Sums of squares for the XYZ chain in a field

Each site n ∈ ℤ has a spin ½, with Pauli matrices Xₙ, Yₙ, Zₙ, and

H = Σₙ [XₙXₙ₊₁ + 0.25 YₙYₙ₊₁ − 0.75 ZₙZₙ₊₁ − Zₙ].

Bound the ground-state energy per site, e, by writing H as a constant plus squares.

Bounds are rounded outwards (lower ones down, upper ones up). Gaps come from the printed numbers.

Term by term, e ≥ −3. Anticommuting terms do better: (X₁X₂ + 0.25Y₂Y₃ − Z₂)² = 2.0625, which leaves −0.75Z₁Z₂, so e ≥ −√2.0625 − 0.75 ≥ −2.187.

A square A†A has a nonnegative mean, and a Pauli string's lies in [−1, 1]. Write ≃ for equality once summed over translates.
A = 2 − Z₂ + 2X₁X₂ + iY₁X₂ has A†A = 10 − 4Z₁ − 4Z₂ + 8X₁X₂ + 2Y₁Y₂ ≃ 10 − 8Z₁ + 8X₁X₂ + 2Y₁Y₂.
The summand of H is then ≃ 0.125 A†A − 1.25 − 0.75 Z₁Z₂, so e ≥ −1.25 − 0.75 = −2.

A better choice:
B = 2X₁ + 8X₂ + 8iY₂ − 2iY₃ + iY₄ has B†B = 137 − 128Z₂ + 32X₁X₂ − 32Y₂Y₃ − 4Y₃Y₄ + 16Y₂Y₄ ≃ 137 − 128Z₁ + 32X₁X₂ − 36Y₁Y₂ + 16Y₁Y₃.
C = 9 − 5Z₂ + 5X₁X₂ + 3Y₁Y₂ − 4Z₁Z₂ − 2Y₂Y₃ has C†C = 160 + 40Z₁ − 90Z₂ + 114X₁X₂ + 94Y₁Y₂ − 102Z₁Z₂ − 36Y₂Y₃ − 12Y₁Y₃ ≃ 160 − 50Z₁ + 114X₁X₂ + 58Y₁Y₂ − 102Z₁Z₂ − 12Y₁Y₃.
The summand of H is then ≃ 0.0049 B†B + 0.00735 C†C − 1.8473 − 0.0053 Z₁ + 0.0053 X₁X₂ + 0.0001 Y₁Y₂ − 0.0003 Z₁Z₂ + 0.0098 Y₁Y₃, so e ≥ −1.8681, after subtracting the sizes of the leftover strings.

A better choice:
D = 12 − 6Z₃ + 2iX₁Y₂ − 3iY₁X₂ + 2X₂X₃ − 5Z₂Z₃ + 3X₃X₄ has D†D = 231 + 60Z₂ − 144Z₃ − 12Z₁Z₂ + 48X₂X₃ + 20Y₂Y₃ − 120Z₂Z₃ + 72X₃X₄ + 12X₂X₄ − 20X₁X₂Z₃ − 8X₁Z₂X₃ − 30Y₁Y₂Z₃ ≃ 231 − 84Z₁ + 120X₁X₂ + 20Y₁Y₂ − 132Z₁Z₂ + 12X₁X₃ − 20X₁X₂Z₃ − 8X₁Z₂X₃ − 30Y₁Y₂Z₃.
E = 11 − 8Z₂ + 2Z₃ + 8X₁X₂ − iX₁Y₂ + 6iY₁X₂ − 3Z₂Z₃ has E†E = 299 − 96Z₁ − 172Z₂ + 92Z₃ + 192X₁X₂ + 96Y₁Y₂ − 12Z₁Z₂ − 98Z₂Z₃ + 38X₁X₂Z₃ + 36Y₁Y₂Z₃ ≃ 299 − 176Z₁ + 192X₁X₂ + 96Y₁Y₂ − 110Z₁Z₂ + 38X₁X₂Z₃ + 36Y₁Y₂Z₃.
F = 2Z₂ + Z₃ + 3X₁X₂ + 2iX₁Y₂ + iY₁X₂ − X₂X₃ − 2Z₂Z₃ has F†F = 24 − 6Z₁ − 16Z₂ − 8Z₃ + 8X₁X₂ − 4Y₁Y₂ + 4Z₁Z₂ − 4Y₂Y₃ + 4Z₂Z₃ − 6X₁X₃ − 2X₁X₂Z₃ + 4X₁Z₂X₃ + 4Y₁Y₂Z₃ ≃ 24 − 30Z₁ + 8X₁X₂ − 8Y₁Y₂ + 8Z₁Z₂ − 6X₁X₃ − 2X₁X₂Z₃ + 4X₁Z₂X₃ + 4Y₁Y₂Z₃.
The summand of H is then ≃ 0.00391 D†D + 0.00244 E†E + 0.0078 F†F − 1.81997 − 0.00812 Z₁ − 0.00008 X₁X₂ − 0.00004 Y₁Y₂ − 0.02788 Z₁Z₂ − 0.00012 X₁X₃ + 0.00108 X₁X₂Z₃ + 0.00008 X₁Z₂X₃ − 0.00174 Y₁Y₂Z₃, so e ≥ −1.85911, after subtracting the sizes of the leftover strings.

Matrix-product states of bond dimension χ give e ≤ −1.83569 (χ = 2) and −1.835857 (χ = 4 to 32). From its unrounded means, the best has ⟨D†D⟩ = 1.77, ⟨E†E⟩ = 3.1 and ⟨F†F⟩ = 0.53. With their weights these contribute 0.0069 + 0.0076 + 0.0041 = 0.0186 to its excess of about 0.0233 over −1.85911, and the leftover strings the rest. The best product state found has −1.750000, which puts the correlation energy at about 0.085857. Gaps to −1.835857 below are fractions of that.

A semidefinite program finds the best squares built from all strings, of limited length, in a window of sites, with leftover terms of H bounded by their size:

most factors | most sites spanned | window | strings | e ≥ | gap | time
1 | 1 | 4 | 13 | −2.00001 | 191% | 0.02 s
1 | 1 | 12 | 37 | −2.00001 | 191% | 0.03 s
2 | 2 | 4 | 40 | −1.8453 | 11% | 0.03 s
2 | 2 | 10 | 112 | −1.835933 | 0.089% | 0.1 s
2 | 3 | 6 | 100 | −1.8371 | 1.4% | 0.1 s
3 | 3 | 4 | 112 | −1.8453 | 11% | 0.09 s
3 | 3 | 6 | 208 | −1.8371 | 1.4% | 0.6 s
2 | 3 | 10 | 184 | −1.835892 | 0.041% | 0.6 s
3 | 3 | 8 | 304 | −1.83604 | 0.21% | 4 s
3 | 4 | 6 | 397 | −1.8371 | 1.4% | 3 s

So −1.835892 ≤ e ≤ −1.835857. The lower bound comes from the row (2, 3, 10), by a separate certificate that is not printed. The row (2, 3, 10) falls from −1.835892 to −1.83602 when the squares may not use Yₙ anywhere, −1.83602 without Xₙ, −1.835904 without ZₙXₙ₊₁ and −1.835904 without XₙZₙ₊₁. Dropping ZₙYₙ₊₁, YₙZₙ₊₁, YₙYₙ₊₁ or XₙXₙ₊₁ alone costs at most 0.000010. Other strings, which it uses no more than these, were not tested.

uncertified mean | best row's optimum | trial state
XₙXₙ₊₁ | −0.236 | −0.236
YₙYₙ₊₁ | 0.207 | 0.207
ZₙZₙ₊₁ | 0.942 | 0.942
Zₙ | 0.945 | 0.945
XₙXₙ₊₂ | 0.090 | 0.089
XₙXₙ₊₁Zₙ₊₂ | −0.214 | −0.214
XₙZₙ₊₁Xₙ₊₂ | 0.035 | 0.035
YₙYₙ₊₁Zₙ₊₂ | 0.212 | 0.212